The Hartree–Fock weight in triplet SeH⁺, from energy moments

SeH⁺ has a bond of 1.49 Å, with z pointing from Se to H. Ĥ is the Coulomb Hamiltonian of 6 electrons (28 more are frozen) in 10 orbitals: 7σ² 8σ² 4π² of Hartree–Fock (ROHF) in cc-pVTZ, and the 6 virtual combinations with the largest summed exchange integrals with them. Its rounded integrals define a finite-basis problem, not the continuum one. Energies are in mEh, with totals counted from E(ROHF) = −2400.131 Eh. The spin-averaged Fock levels are 7σ −1207 (87% on Se), 8σ −819 (69% on Se), 4π −517 (100% on Se), 9σ 307, 5π 656, 2δ 699 and 10σ 938. Percentages are uncertified weights of orbitals on atoms and, below, of vectors in excitations i → a of the ROHF determinant (only the largest are listed).

ψ is the lowest of 1746 ³A₂ states (in C₂v), with energy E₀. Bound w = |⟨Φ|ψ⟩|², for the ROHF determinant Φ, from its Lanczos coefficients a_k (diagonal) and b_k, which encode its energy moments, and a sharp floor under the second level. Bounds are rounded outwards. Widths are taken from the printed bounds; other table entries, intermediate steps and diagnostics use unrounded values.

As exceptions, (V/D)², the share of the variance and the share of the slack come from the printed numbers.

The second ³A₂ level (92% 8σ → 9σ), rounded down, is β = 596. A verified Cholesky factorization of Ĥ − β plus a rank-one term proves that only ψ lies below it (this step needs the whole matrix, and is not timed below). So w is Φ's whole weight below 596. These are the heaviest excitations in ψ, each with the norm V and mean energy D of its part of ĤΦ, and the first-order weight (V/D)² (all uncertified):
excitation | coupling V | energy D | (V/D)² | weight in ψ
7σ → 2δ | 144 | 1521 | 0.0090 | 0.0074
8σ² → 9σ² | 129 | 1587 | 0.0066 | 0.0060
7σ 8σ → 4π 5π | 107 | 1693 | 0.0040 | 0.0032
7σ → 9σ | 69 | 1144 | 0.0036 | 0.0029
8σ 4π → 9σ 5π | 114 | 1939 | 0.0035 | 0.0026

Their V² make up 46% of the variance, b₁² = 381.57². With a₁ = 0, Cantelli's inequality gives w ≥ 596²/(596² + 381.57²) ≈ 0.709. Next, a₂ = 2177.10, so the Ritz values are 1088.55 ∓ √(1088.55² + 381.57²) = −64.94 and 2242.04. As E₀ is below the first, averaging (Ĥ − 2242.04)² in Φ gives w ≤ (381.57² + 2242.04²)/2306.98² ≈ 0.972 (Gauss). For the other side, the pivots of the Lanczos matrix minus β start from d₁ = −596, with d₂ = 2177.10 − 596 + 381.57²/596 = 1825.4. Closing the chain with a* = β + b₂²/d₂ = 596 + 699.89²/1825.4 = 864.3 makes β an eigenvalue, with the levels −83.5, 596 and 2528.9 (Gauss–Radau) and the lowest eigenvector (1, −0.2188, 0.1616). No spectrum with these moments has less weight below β (Chebyshev–Markov–Stieltjes), so w ≥ 1/(1 + 0.2188² + 0.1616²) ≈ 0.931.

Repeating this for 8 steps (15 ms to find a_k and b_k), the lowest levels also enclose E₀ (Lehmann, Ritz). The last column uses the uncertified w = 0.96355:
k | a_k | b_k | d_k | a* | E₀ ≥ | E₀ ≤ | w ≥ | w ≤ | width/(1 − w)
1 | 0 | 382 | −596 | 352 | −244.3 | 0 | 0.709 | 1 | 8.0
2 | 2177 | 700 | 1825 | 864 | −83.5 | −64.9 | 0.931 | 0.972 | 1.1
3 | 3016 | 1271 | 2152 | 1346 | −72.9 | −69.7 | 0.9570 | 0.9661 | 0.25
4 | 3572 | 1437 | 2226 | 1523 | −71.23 | −70.59 | 0.9621 | 0.9644 | 0.063
5 | 3750 | 1700 | 2227 | 1893 | −70.94 | −70.77 | 0.96319 | 0.96390 | 0.019
6 | 4203 | 2032 | 2310 | 2384 | −70.879 | −70.828 | 0.96346 | 0.96373 | 0.0074
7 | 4124 | 1933 | 1740 | 2742 | −70.867 | −70.849 | 0.963531 | 0.963631 | 0.0027
8 | 4099 | 1780 | 1356 | 2933 | −70.8633 | −70.8581 | 0.963547 | 0.963583 | 0.00099

At k = 3, 72% of the slack is in the lower bound, whose spectrum puts 0.015 at 596. The true second level has 0.00096, and the heaviest excited levels have 0.0030 at 1148 (53% 7σ → 9σ), 0.0032 at 1323 (50% 8σ → 10σ) and 0.0043 at 1778 (31% 7σ 8σ → 9σ²), uncertified. Lowering β to 263 or 63 would leave w ≥ 0.938 or 0.837. Knowing E₀ = −70.86 would give Eckart's w ≥ 596/666.86 ≈ 0.893, and Gordon's w ≤ 1/(1 + (70.86/381.57)²) ≈ 0.967, and then [0.9583, 0.9643] at k = 2, [0.9626, 0.9638] at k = 3 and [0.96339, 0.96363] at k = 4.

Varying Se–H, with new orbitals each time:
Se–H | b₁ | a₂ | b₂ | β | w ≥ (Cantelli) | w at k = 2 | w later | heaviest excitation
1.30 Å | 389 | 2382 | 751 | 773 | 0.797 | [0.947, 0.976] | [0.9671, 0.9688] at k = 4 | 0.65% 7σ → 2δ
1.49 Å | 382 | 2177 | 700 | 596 | 0.709 | [0.931, 0.972] | [0.9621, 0.9644] at k = 4 | 0.74% 7σ → 2δ
1.70 Å | 377 | 2046 | 706 | 439 | 0.576 | [0.899, 0.970] | [0.9542, 0.9591] at k = 4 | 1.0% 8σ² → 9σ²
2.00 Å | 373 | 1953 | 740 | 292 | 0.379 | [0.829, 0.968] | [0.9448, 0.9478] at k = 6 | 1.8% 8σ² → 9σ²
2.40 Å | 371 | 1907 | 767 | 198 | 0.221 | [0.733, 0.966] | [0.9303, 0.9350] at k = 7 | 2.8% 8σ² → 9σ²

So w falls at each step from 1.30 Å to 2.40 Å.